Contact forces on a line: energy bounds for AAB, ABB and AABB with masses 1 : 1

Particles on a continuous line, at zero total momentum, have H = Σpᵢ²/2mᵢ − Σgᵢⱼ δ(xᵢ − xⱼ), with ħ = 1, masses m_A = 1 and m_B = 1, and couplings g_AA = 3, g_AB = 3 and g_BB = 1. Like particles are bosons. Bound the bottom E of the spectrum of AAB, ABB and AABB, and test its stability.

Bounds given as decimals are rounded outwards (lower ones down, upper ones up), and decimal values of ε down. Percentages come from the printed numbers.

Pairs. If the kinetic energy is shared out as Σaᵢⱼpᵢⱼ², with pᵢⱼ conjugate to xᵢ − xⱼ, each attractive pair contributes at least −g²/4a. With μ the reduced mass, the naive a = 1/[2μ(N − 1)], for N particles, drops the pairs' overall motion, and Hall and Post's a = (mᵢ + mⱼ)/(2μΣm) does not. Their optimized version also mixes spectators' momenta into each pᵢⱼ (particles are numbered alphabetically). Percentages are gaps to the best upper bound, relative to its size.
For AAB, the attractive pairs AA and AB get a = (1/2, 1/2) and E ≥ −9/2 + 2 × (−9/2) = −27/2 (50%), or a = (2/3, 2/3) and E ≥ −27/8 + 2 × (−27/8) = −81/8 (13%). Optimizing gained nothing.
For ABB, the attractive pairs AB and BB get a = (1/2, 1/2) and E ≥ 2 × (−9/2) − 1/2 = −19/2 (65%), or a = (2/3, 2/3) and E ≥ 2 × (−27/8) − 3/8 = −57/8 (24%). With p₁₂ = (p₁ − p₂)/2 + (3/20)p₃ and p₂₃ = (p₂ − p₃)/2, the shares can be a = (0.8230, 0.3045), rounded down, and E ≥ −6.289 (9.0%).
For AABB, the attractive pairs AA, AB and BB get a = (1/3, 1/3, 1/3) and E ≥ −27/4 + 4 × (−27/4) − 3/4 = −69/2 (90%), or a = (1/2, 1/2, 1/2) and E ≥ −9/2 + 4 × (−9/2) − 1/2 = −23 (26%). With p₁₂ = (p₁ − p₂)/2, p₁₃ = (p₁ − p₃)/2 + (1/20)p₂ + (1/10)p₄ and p₃₄ = (p₃ − p₄)/2, the shares can be a = (0.5512, 0.5540, 0.2022), rounded down, and E ≥ −21.57 (19%).

Orderings. Cut space into the orderings of the particles, and split each contact's g into shares y and y′ for the two orderings that meet there. In one ordering, give the particles numbers u that step up by y from left to right. Completing the squares |∂ᵢΨ + 2mᵢuᵢΨ|², with Σmu shifted to 0, absorbs those shares and leaves the energy ε = −2[Σmu² − (Σmu)²/Σm], so E ≥ min ε. One choice is y = g/2. Another is Barta's, 2mᵢuᵢ = −∂ᵢ ln ψ for ψ = exp(−Σκᵢⱼ|xᵢ − xⱼ|) with κ = μg, and then ε is ψ's local energy. Mirror images are counted together.
For AAB, κ = 3/2 (AA) and 3/2 (AB).
ordering | ε for y = g/2 | 2mu from ψ | its ε
AAB | −9 | −3, 0, 3 | −9
ABA | −9 | −3, 0, 3 | −9
The local energy is the same in every ordering, so ψ is the exact ground state.
For ABB, κ = 3/2 (AB) and 1/2 (BB).
ordering | ε for y = g/2 | 2mu from ψ | its ε
ABB | −13/3 | −3, 1, 2 | −7
BAB | −9 | −2, 0, 2 | −4
Halving is limited by BAB, where u = (0, 3/2, 3) and E ≥ −2[45/4 − (9/2)²/3] = −9 (56%). Barta's choice is limited by ABB, and gives E ≥ −7 (21%).
For AABB, κ = 3/2 (AA), 3/2 (AB) and 1/2 (BB).
ordering | ε for y = g/2 | 2mu from ψ | its ε
AABB | −15 | −9/2, −3/2, 5/2, 7/2 | −41/2
ABAB | −45/2 | −9/2, −1/2, 3/2, 7/2 | −35/2
ABBA | −25/2 | −9/2, −1/2, 1/2, 9/2 | −41/2
BAAB | −45/2 | −7/2, −3/2, 3/2, 7/2 | −29/2
Halving is limited by ABAB, where u = (0, 3/2, 3, 9/2) and E ≥ −2[63/2 − 9²/4] = −45/2 (24%). Barta's choice is limited by AABB, and gives E ≥ −41/2 (13%).

Best shares. Maximizing min ε, with y + y′ ≥ g at each contact, is a convex problem, whose solution is rounded here. The last column compares its multipliers with the orderings' probabilities in the best one-term trial state, each rounded so that they add up to 1. For ABB:
ordering | y | ε | probability
ABB | 1.794, 0.5 | −5.821 | 0.639 / 0.592
BAB | 1.206, 1.206 | −5.818 | 0.361 / 0.408
So E ≥ −5.821, and with six decimals in y, E ≥ −5.820 (0.90%, 0.02 s).
For AABB:
ordering | y | ε | probability
AABB | 1.5, 1.805, 0.5 | −18.24 | 0.321 / 0.304
ABAB | 1.751, 1.195, 1.13 | −18.24 | 0.341 / 0.346
ABBA | 1.87, 0.5, 1.87 | −18.23 | 0.151 / 0.145
BAAB | 1.249, 1.5, 1.249 | −18.24 | 0.187 / 0.205
So E ≥ −18.24, and with six decimals in y, E ≥ −18.234 (0.25%, 0.02 s).

Upper bounds. The state exp(−Σ c × gap between neighbours) is continuous if each rate c depends only on the two groups that the gap separates, and an ordering then has weight Π1/c, as does its mirror image.
For ABB, ψ has c = 3 (A|BB) and 2 (B|AB), and the weighted mean of its ε gives E ≤ −40/7. Rates (2.9, 2.1) give −5.752, and a sum of six such terms gives −5.768 (0.2 s).
For AABB, ψ has c = 9/2 (A|ABB), 7/2 (B|AAB), 6 (AA|BB) and 5 (AB|AB), and the weighted mean of its ε gives E ≤ −18.10. Rates (4.4, 3.7, 5.8, 5.1) give −18.162, and a sum of six such terms gives −18.188 (0.6 s).

Result. The same method bounds the fragments, whose energies are the break-up thresholds. For AAB, E = −9. The thresholds obey E(AA) ≥ −9/4 and E(AB) ≥ −9/4, so AAB is stable by at least 6.7. For ABB, −5.820 ≤ E ≤ −5.768. The thresholds obey E(AB) ≥ −9/4 and E(BB) ≥ −1/4, so ABB is stable by at least 3.5. For AABB, −18.234 ≤ E ≤ −18.188. The thresholds obey E(AAB) ≥ −9.000, E(ABB) ≥ −5.820, E(AB) + E(AB) ≥ −4.500 and E(BB) + E(AA) ≥ −2.500, so AABB is stable by at least 9.1.